A band-filling lower bound for the attractive Hubbard model on the square-octagon lattice at n = 7/8

Spin-½ electrons move on an infinite two-dimensional lattice with sites A, B, C and D in each cell. Each cell's bonds, with the far end's cell offset in brackets, are of two types:
  α (in squares): A–B, A–D, B–C, C–D
  β (between squares): A–C(1,0), B–D(0,1)
Each site has three bonds.

  H = −Σ_bonds t T_ij + Σ_sites U d_i,

with T_ij = Σ_σ (c†_iσ c_jσ + h.c.), n_i = n_i↑ + n_i↓ and d_i = n_i↑ n_i↓. Here t = 1 and U = −2. There are n = 7/8 electrons per site, or 7/2 per cell, and e is the ground-state energy per site. How well does Pauli's principle for the Hubbard operators bound e?

Bounds are rounded outwards (lower ones down, upper ones up). Gaps and percentages come from the printed numbers.

All sites are equivalent, so a ground state averaged over lattice symmetries and spin rotations has ⟨n_iσ⟩ = 7/16. Split c_σ into ξ_σ = c_σ(1 − n_−σ) and η_σ = c_σ n_−σ. Their mean anticommutators are 9/16 and 7/16, with no cross term. On a site Σ_σ η†η = 2d and ξ†η = 0, so for any μ and λ, H − μN is a quadratic form in (ξ, η). Each level ε of the hopping matrix gives it the block [[ε − μ, ε − λ], [ε − λ, ε − μ − 1]]. Since 0 ≤ A†A ≤ {A, A†} for any sum A of these operators, the matching block of occupations lies between 0 and diag(9/16, 7/16). Its least energy f is the sum of the negative eigenvalues of that diagonal matrix times the form's block. They solve E² − τE + D = 0, with τ the product's trace and D its determinant. With both spins,
  e ≥ 0.875μ + 2 avg f(ε),
where avg is the mean over the levels.

At wave vector k the levels solve ε⁴ − 6ε² + (4 cos k₁ + 4 cos k₂)ε + 1 − 2 cos(k₁ + k₂) − 2 cos(k₁ − k₂) = 0. Let w sum the products of t over the walks of j steps from A to each site. By j:
    1: 1 on B, D, C(1,0). Σw² = 3.
    2: 3 on A; 2 on C; 1 on B(0,−1), D(0,1), B(1,0), D(1,0). Σw² = 17.
    3: 6 on B, D; 5 on C(1,0); 2 on A(−1,0), A(1,0); 1 on A(0,−1), C(0,−1), A(0,1), C(0,1), B(1,−1), D(1,1). Σw² = 111.
    4: 17 on A; 14 on C; 8 on B(0,−1), D(0,1), B(1,0), D(1,0); 2 on B(−1,0), D(−1,0), D(0,−1), B(0,1), C(1,−1), C(1,1), C(2,0); 1 on A(−1,−1), A(−1,1), A(1,−1), A(1,1). Σw² = 773.
    5: 39 on B, D; 33 on C(1,0); 18 on A(−1,0), A(1,0); 12 on A(0,−1), A(0,1); 11 on 4 sites; 4 on C(−1,0); 3 on 4 sites; 2 on 4 sites; 1 on 4 sites. Σw² = 5623.
    6: 111 on A; 96 on C; 62 on 4 sites; 26 on C(1,−1), C(1,1); 25 on 4 sites; 22 on C(2,0); 15 on 4 sites; 4 on 4 sites; 3 on 4 sites; 2 on 4 sites; 1 on 4 sites. Σw² = 42269.
The moment M_j = avg ε^j is (−1)^j w at the start, and M_2j = Σw². So M_2 = 3, M_4 = 17, M_6 = 111 and M_8 = 773, and odd ones vanish.

A site's |t| add up to 3, so x = ε/3 lies in [−1, 1], and any polynomial p(x) ≤ f there gives a bound. It suffices that p ≤ 0, p ≤ τ and p² − τp + D ≥ 0, which exact root isolation confirms. The mean of x^j is M_j/3^j.
  μ = −0.7, λ = −0.2: τ = ε + 0.2625, D = −63/1024, p = −1.235x² + 1.284x − 0.368, and −0.6125 + 2(−0.368 − 1.235 × 1/3) gives e ≥ −2.1719.
  μ = −0.7, λ = −0.2: τ = ε + 0.2625, D = −63/1024, p = 0.721x⁴ + 0.185x³ − 1.859x² + 1.185x − 0.252, and −0.6125 + 2(−0.252 − 1.859 × 1/3 + 0.721 × 17/81) gives e ≥ −2.0532.
  μ = −0.7, λ = −0.2: τ = ε + 0.2625, D = −63/1024, p = −1.239x⁶ − 0.446x⁵ + 2.484x⁴ + 0.712x³ − 2.504x² + 1.068x − 0.19, and −0.6125 + 2(−0.19 − 2.504 × 1/3 + 2.484 × 17/81 − 1.239 × 37/243) gives e ≥ −1.9965.
For the last, with each entry rounded from its exact value:
ε | τ | D | roots | f | p
−3 | −2.738 | −0.062 | −2.760, 0.022 | −2.760 | −2.783
−2.25 | −1.988 | −0.062 | −2.018, 0.030 | −2.018 | −2.029
−1.5 | −1.238 | −0.062 | −1.285, 0.048 | −1.285 | −1.289
−0.75 | −0.488 | −0.062 | −0.592, 0.104 | −0.592 | −0.615
0 | 0.263 | −0.062 | −0.149, 0.412 | −0.149 | −0.190
0.75 | 1.013 | −0.062 | −0.057, 1.070 | −0.057 | −0.059
1.5 | 1.763 | −0.062 | −0.034, 1.797 | −0.034 | −0.071
2.25 | 2.513 | −0.062 | −0.024, 2.537 | −0.024 | −0.038
3 | 3.263 | −0.062 | −0.019, 3.281 | −0.019 | −0.115

Upper bounds come from trial states. Uncorrelated sites, filled at random so as to minimize just the on-site terms, have energy −0.875. A BCS state (on-site pair amplitudes up to 0.17) gives e ≤ −1.8418. Separate strips holding 11/12 of the bonds, in matrix-product states of bond dimension 50, give e ≤ −1.7593. A gap is the distance from a lower bound to −1.8418, relative to the energy −0.875 + 1.8418 = 0.9668 gained over the uncorrelated sites.

Higher degrees use longer walks:
highest degree allowed | μ | λ | lower bound | gap | seconds
2 | −0.7 | −0.2 | −2.1719 | 34% | 0.2
4 | −0.7 | −0.2 | −2.0532 | 22% | 0.1
6 | −0.7 | −0.2 | −1.9965 | 16% | 0.1
8 | −0.75 | −0.2 | −1.9764 | 14% | 0.1
12 | −0.85 | −0.31 | −1.9630 | 13% | 0.2
16 | −0.85 | −0.3 | −1.9595 | 12% | 0.4
24 | −0.83 | −0.29 | −1.9578 | 12% | 0.8

Bounding the two parts of H separately gives −1.4555 for the free band (at degree 24) and −0.875 for the on-site term, or −2.3305 together, a gap of 51%. The table's last row closes 76% of that. With λ = μ, so that no multiple of ξ†η = 0 is added to H − μ Σ c†c, degree 24 gives −2.1556 in place of −1.9578.

Anderson's bound instead spreads one cell of H − μN over equivalent terms of an operator h on the sites A00 B00 C00 D00 D01 C10, numbered from 1, and takes its lowest level over all particle numbers. Sites are named by position, so B10 is site B of cell (1,0). The best weights, at μ = −1.62, round to
  h = −1.65 T_12 − 1.85(T_14 + T_23)/2 − 0.5 T_34 − 2(T_16 + T_25)/2 − 6.63(d_1 + d_2)/2 − 0.71(d_3 + d_4)/2 − 0.66(d_5 + d_6)/2 + 4.63(n_1 + n_2)/2 + 0.73(n_3 + n_4)/2 + 1.12(n_5 + n_6)/2.
With 0, 1, 2, … electrons the lowest levels are about 0.00, −0.99, −2.52, −2.51, −2.680, −2.61, −2.679, −2.10, −1.64, −0.56, 0.28, 3.08, 4.96. The proved minimum gives e ≥ [−2.6803 − 1.62 × 3.5]/4 ≥ −2.0876. A separate certificate, not shown, has less rounded coefficients, and its own minimum over all particle numbers gives −2.0874.
Below, n varies, and new upper bounds are from mean-field states.
n | separate parts | degree 24 | cluster | upper bound
1/4 | −0.9131 | −0.7416 | −0.8051 | −0.6965
1/2 | −1.6569 | −1.3514 | −1.4180 | −1.2801
3/4 | −2.1359 | −1.7838 | −1.8743 | −1.6750
7/8 | −2.3305 | −1.9578 | −2.0874 | −1.8418
1 | −2.4789 | −2.1017 | −2.2629 | −1.9818
The cluster never beats the degree-24 bound here.

Result: −1.9578 ≤ e ≤ −1.8418, a gap of 12%. The lower bound comes from band filling at degree 24, by a separate certificate that is not shown.